A particle in a wavy disc with the harmonics 1, 4 and 6

A hard wall follows (0.8ρ cos t, ρ sin t), with ρ = 1 + 0.15 cos t + 0.1 cos 4t + 0.02 cos 6t. Bound the lowest eigenvalue λ of the continuum −∇² inside.

Bounds, including those on the sums u and v, are rounded outwards (lower ones down, upper ones up). Percentages come from the printed bounds.

The area is 0.81316π, so Faber–Krahn gives λ ≥ 7.111. In polar coordinates, these two sums solve −∇²ψ = k²ψ exactly, for k = 2.68 and 2.83:

u = J₀(2.68r) + 0.39 J₁(2.68r) cos θ − 0.18 J₂(2.68r) cos 2θ − 0.21 J₃(2.68r) cos 3θ + 2.3 J₄(2.68r) cos 4θ − 2.1 J₅(2.68r) cos 5θ + 7.7 J₆(2.68r) cos 6θ
v = J₀(2.83r) + 0.4 J₁(2.83r) cos θ − 0.16 J₂(2.83r) cos 2θ − 0.29 J₃(2.83r) cos 3θ + 1.9 J₄(2.83r) cos 4θ − 1.8 J₅(2.83r) cos 5θ + 5.9 J₆(2.83r) cos 6θ

Along the part of the wall that symmetry doesn't repeat, with each term rounded to three decimals and left out if that gives zero:

t | r, θ | u on the wall | v on the wall
0° | 1.016, 0.0° | −0.152 + 0.169 − 0.085 − 0.054 + 0.224 − 0.060 + 0.052 = 0.094 | −0.215 + 0.154 − 0.077 − 0.083 + 0.220 − 0.065 + 0.054 = −0.012
15° | 0.974, 18.5° | −0.101 + 0.173 − 0.066 − 0.028 + 0.054 + 0.002 − 0.015 = 0.019 | −0.167 + 0.161 − 0.061 − 0.043 + 0.053 + 0.002 − 0.015 = −0.070
30° | 0.906, 35.8° | −0.011 + 0.163 − 0.025 + 0.013 − 0.123 + 0.036 − 0.023 = 0.030 | −0.079 + 0.156 − 0.023 + 0.020 − 0.122 + 0.039 − 0.023 = −0.032
45° | 0.911, 51.3° | −0.019 + 0.124 + 0.017 + 0.039 − 0.142 + 0.008 + 0.018 = 0.045 | −0.086 + 0.119 + 0.016 + 0.060 − 0.140 + 0.009 + 0.018 = −0.004
60° | 0.997, 65.2° | −0.130 + 0.074 + 0.054 + 0.050 − 0.034 − 0.046 + 0.040 = 0.008 | −0.194 + 0.068 + 0.050 + 0.077 − 0.033 − 0.049 + 0.041 = −0.040
75° | 1.076, 77.9° | −0.218 + 0.031 + 0.079 + 0.036 + 0.178 − 0.066 − 0.021 = 0.019 | −0.275 + 0.027 + 0.071 + 0.054 + 0.174 − 0.072 − 0.022 = −0.043
90° | 1.080, 90.0° | −0.222 + 0.087 + 0.272 − 0.072 = 0.065 | −0.279 + 0.078 + 0.265 − 0.074 = −0.010
105° | 0.999, 102.1° | −0.132 − 0.037 + 0.077 − 0.031 + 0.141 + 0.048 − 0.014 = 0.052 | −0.196 − 0.034 + 0.070 − 0.048 + 0.139 + 0.052 − 0.015 = −0.032
120° | 0.854, 114.8° | 0.062 − 0.089 + 0.048 − 0.036 − 0.020 + 0.023 + 0.017 = 0.005 | −0.006 − 0.087 + 0.045 − 0.056 − 0.020 + 0.025 + 0.018 = −0.081
135° | 0.719, 128.7° | 0.266 − 0.141 + 0.013 − 0.022 − 0.062 − 0.003 + 0.005 = 0.056 | 0.204 − 0.143 + 0.013 − 0.035 − 0.062 − 0.003 + 0.005 = −0.021
150° | 0.684, 144.2° | 0.321 − 0.184 − 0.018 − 0.007 − 0.046 − 0.010 − 0.005 = 0.051 | 0.262 − 0.188 − 0.017 − 0.010 − 0.046 − 0.011 − 0.005 = −0.015
165° | 0.738, 161.5° | 0.237 − 0.214 − 0.050 + 0.015 + 0.021 − 0.001 − 0.003 = 0.005 | 0.174 − 0.216 − 0.048 + 0.023 + 0.021 − 0.001 − 0.003 = −0.050
180° | 0.776, 180.0° | 0.178 − 0.222 − 0.067 + 0.030 + 0.090 + 0.018 + 0.012 = 0.039 | 0.113 − 0.223 − 0.063 + 0.047 + 0.090 + 0.020 + 0.012 = −0.004

A fine grid with a bound on the second derivative proves u ≥ 0.0050 and v ≤ −0.0010 on the whole wall. As v(0) = 1, a nodal domain of v lies inside, so λ ≤ 2.83² = 8.0089. If u were negative somewhere inside, that nodal domain would have the level 2.68², and so by Faber–Krahn an area of at least 0.8051π. For r ≤ 0.1, |Jₘ(x)| ≤ (x/2)ᵐ/m! gives u ≥ J₀(0.268) − 0.054 > 0. The remaining area 0.80316π is too small. So u is positive, and by Barta λ ≥ 2.68² = 7.1824. Linear programs for the coefficients, which must leave a margin for the gaps in the grid, give:

highest order | lower | upper | gap/upper | time
0 | 4.8 | 12.5 | 62% | 0.1 s
1 | 4.95 | 9.14 | 46% | 0.2 s
2 | 6.03 | 9.06 | 33% | 0.2 s
4 | 7.11 | 8.10 | 12% | 0.3 s
7 | 7.39 | 7.81 | 5.4% | 0.5 s
11 | 7.51 | 7.68 | 2.2% | 0.7 s
17 | 7.556 | 7.635 | 1.0% | 1.1 s

The best lower bound, 7.556, beats Faber–Krahn by 6.3%.